Lehmann's and Ritz's bounds from two functions for a particle on the 4-sphere

(a) A particle on the unit 4-sphere has H = −∇² + V with V = −(1/4) cos θ − (1/4) cos²θ − cos³θ (ħ²/2m = 1), where θ is the angle from a pole. E₀ < E₁ < … are its levels among functions of θ alone. Enclose E₀ and E₁ with 2 × 2 matrices.
(b) As in (a), with V = −(1/2) cos θ − (1/4) cos²θ − cos³θ.
(c) As in (a), with V = −cos θ − (1/4) cos²θ − cos³θ.

Bounds, including those on roots, are rounded outwards (lower ones down, upper ones up). Percentage gaps come from the rounded numbers as printed.

(a) Here ∇²ψ = ψ″ + 3ψ′ cot θ, with weight sin³θ. With c = cos θ ∈ [−1, 1], V = −c³ − c²/4 − c/4.

Without V, level n is n(n + 3). Since
  V + 3/2 = −c³ − c²/4 − c/4 + 3/2 = (1 − c)[(c + 5/8)² + 71/64] ≥ 0
min–max gives E₂ ≥ 10 − 3/2 = 17/2.

Put K = H − 17/2, and take χ₁ = 1 and χ₂ = c. Then Kχ₁ = −c³ − c²/4 − c/4 − 17/2 and Kχ₂ = −c⁴ − c³/4 − c²/4 − 9c/2. Averaging over the normalized measure, ⟨cⁿ⁺²⟩/⟨cⁿ⟩ = (n + 1)/(n + 5) and odd moments vanish, so ⟨c²⟩ = 1/5, ⟨c⁴⟩ = 3/35, ⟨c⁶⟩ = 1/21 and ⟨c⁸⟩ = 1/33. Then
  A₁₁ = (χ₁, Kχ₁) = ⟨−c³ − c²/4 − c/4 − 17/2⟩ = −1/20 − 17/2 = −171/20
  A₁₂ = (χ₁, Kχ₂) = ⟨−c⁴ − c³/4 − c²/4 − 9c/2⟩ = −3/35 − 1/20 = −19/140
  A₂₂ = (χ₂, Kχ₂) = ⟨−c⁵ − c⁴/4 − c³/4 − 9c²/2⟩ = −3/140 − 9/10 = −129/140
  B₁₁ = (Kχ₁, Kχ₁) = ⟨c⁶ + c⁵/2 + 9c⁴/16 + 137c³/8 + 69c²/16 + 17c/4 + 289/4⟩ = 1/21 + 27/560 + 69/80 + 289/4 = 1757/24
  B₁₂ = (Kχ₁, Kχ₂) = ⟨c⁷ + c⁶/2 + 9c⁵/16 + 105c⁴/8 + 53c³/16 + 13c²/4 + 153c/4⟩ = 1/42 + 9/8 + 13/20 = 1511/840
  B₂₂ = (Kχ₂, Kχ₂) = ⟨c⁸ + c⁷/2 + 9c⁶/16 + 73c⁵/8 + 37c⁴/16 + 9c³/4 + 81c²/4⟩ = 1/33 + 3/112 + 111/560 + 81/20 = 5683/1320
and the overlaps are S = [[1, 0], [0, 1/5]]. A is negative definite, with determinant 38513/4900.

Write E = 17/2 − s. Ritz's det(A + sS) = 0 is 980s² − 12894s + 38513 = 0, with roots of at least 8.57321 and 4.58392. Lehmann's det(B + sA) = 0 is 7625574s² − 100685748s + 302652283 = 0, with roots of at most 8.5755 and 4.62821. The latter is Ritz's method for 1/K on the vectors Kχ, and gives lower bounds on E₀ and E₁, since K has no third negative level.

So −0.07550 ≤ E₀ ≤ −0.07321 and 3.87179 ≤ E₁ ≤ 3.91608, gaps of 0.058% and 1.1% of the numerical spacing. The uncertified numerical values are −0.074692 and 3.883727.

(b) With c = cos θ ∈ [−1, 1], V = −c³ − c²/4 − c/2.

Without V, level n is n(n + 3). Since
  V + 7/4 = −c³ − c²/4 − c/2 + 7/4 = (1 − c)[(c + 5/8)² + 87/64] ≥ 0
min–max gives E₂ ≥ 10 − 7/4 = 33/4.

Put K = H − 33/4, and take χ₁ = 1 and χ₂ = c. Then Kχ₁ = −c³ − c²/4 − c/2 − 33/4 and Kχ₂ = −c⁴ − c³/4 − c²/2 − 17c/4. Averaging over the normalized measure, ⟨cⁿ⁺²⟩/⟨cⁿ⟩ = (n + 1)/(n + 5) and odd moments vanish, so ⟨c²⟩ = 1/5, ⟨c⁴⟩ = 3/35, ⟨c⁶⟩ = 1/21 and ⟨c⁸⟩ = 1/33. Then
  A₁₁ = (χ₁, Kχ₁) = ⟨−c³ − c²/4 − c/2 − 33/4⟩ = −1/20 − 33/4 = −83/10
  A₁₂ = (χ₁, Kχ₂) = ⟨−c⁴ − c³/4 − c²/2 − 17c/4⟩ = −3/35 − 1/10 = −13/70
  A₂₂ = (χ₂, Kχ₂) = ⟨−c⁵ − c⁴/4 − c³/2 − 17c²/4⟩ = −3/140 − 17/20 = −61/70
  B₁₁ = (Kχ₁, Kχ₁) = ⟨c⁶ + c⁵/2 + 17c⁴/16 + 67c³/4 + 35c²/8 + 33c/4 + 1089/16⟩ = 1/21 + 51/560 + 7/8 + 1089/16 = 7253/105
  B₁₂ = (Kχ₁, Kχ₂) = ⟨c⁷ + c⁶/2 + 17c⁵/16 + 51c⁴/4 + 27c³/8 + 25c²/4 + 561c/16⟩ = 1/42 + 153/140 + 5/4 = 71/30
  B₂₂ = (Kχ₂, Kχ₂) = ⟨c⁸ + c⁷/2 + 17c⁶/16 + 35c⁵/4 + 19c⁴/8 + 17c³/4 + 289c²/16⟩ = 1/33 + 17/336 + 57/280 + 289/80 = 643/165
and the overlaps are S = [[1, 0], [0, 1/5]]. A is negative definite, with determinant 8818/1225.

Write E = 33/4 − s. Ritz's det(A + sS) = 0 is 245s² − 3101s + 8818 = 0, with roots of at least 8.34326 and 4.31388. Lehmann's det(B + sA) = 0 is 1163976s² − 14821546s + 42621971 = 0, with roots of at most 8.34624 and 4.38732.

So −0.09624 ≤ E₀ ≤ −0.09326 and 3.86268 ≤ E₁ ≤ 3.93612, gaps of 0.075% and 1.8% of the numerical spacing. The uncertified numerical values are −0.095272 and 3.884481.

(c) With c = cos θ ∈ [−1, 1], V = −c³ − c²/4 − c.

Without V, level n is n(n + 3). Since
  V + 9/4 = −c³ − c²/4 − c + 9/4 = (1 − c)[(c + 5/8)² + 119/64] ≥ 0
min–max gives E₂ ≥ 10 − 9/4 = 31/4.

Put K = H − 31/4, and take χ₁ = 1 and χ₂ = c. Then Kχ₁ = −c³ − c²/4 − c − 31/4 and Kχ₂ = −c⁴ − c³/4 − c² − 15c/4. Averaging over the normalized measure, ⟨cⁿ⁺²⟩/⟨cⁿ⟩ = (n + 1)/(n + 5) and odd moments vanish, so ⟨c²⟩ = 1/5, ⟨c⁴⟩ = 3/35, ⟨c⁶⟩ = 1/21 and ⟨c⁸⟩ = 1/33. Then
  A₁₁ = (χ₁, Kχ₁) = ⟨−c³ − c²/4 − c − 31/4⟩ = −1/20 − 31/4 = −39/5
  A₁₂ = (χ₁, Kχ₂) = ⟨−c⁴ − c³/4 − c² − 15c/4⟩ = −3/35 − 1/5 = −2/7
  A₂₂ = (χ₂, Kχ₂) = ⟨−c⁵ − c⁴/4 − c³ − 15c²/4⟩ = −3/140 − 3/4 = −27/35
  B₁₁ = (Kχ₁, Kχ₁) = ⟨c⁶ + c⁵/2 + 33c⁴/16 + 16c³ + 39c²/8 + 31c/2 + 961/16⟩ = 1/21 + 99/560 + 39/40 + 961/16 = 2573/42
  B₁₂ = (Kχ₁, Kχ₂) = ⟨c⁷ + c⁶/2 + 33c⁵/16 + 12c⁴ + 31c³/8 + 23c²/2 + 465c/16⟩ = 1/42 + 36/35 + 23/10 = 352/105
  B₂₂ = (Kχ₂, Kχ₂) = ⟨c⁸ + c⁷/2 + 33c⁶/16 + 8c⁵ + 23c⁴/8 + 15c³/2 + 225c²/16⟩ = 1/33 + 11/112 + 69/280 + 45/16 = 7363/2310
and the overlaps are S = [[1, 0], [0, 1/5]]. A is negative definite, with determinant 7271/1225.

Write E = 31/4 − s. Ritz's det(A + sS) = 0 is 245s² − 2856s + 7271 = 0, with roots of at least 7.9009 and 3.7562. Lehmann's det(B + sA) = 0 is 2879316s² − 34056744s + 89273219 = 0, with roots of at most 7.9068 and 3.9214.

So −0.1568 ≤ E₀ ≤ −0.1509 and 3.8286 ≤ E₁ ≤ 3.9938, gaps of 0.15% and 4.1% of the numerical spacing. The uncertified numerical values are −0.15503 and 3.89042.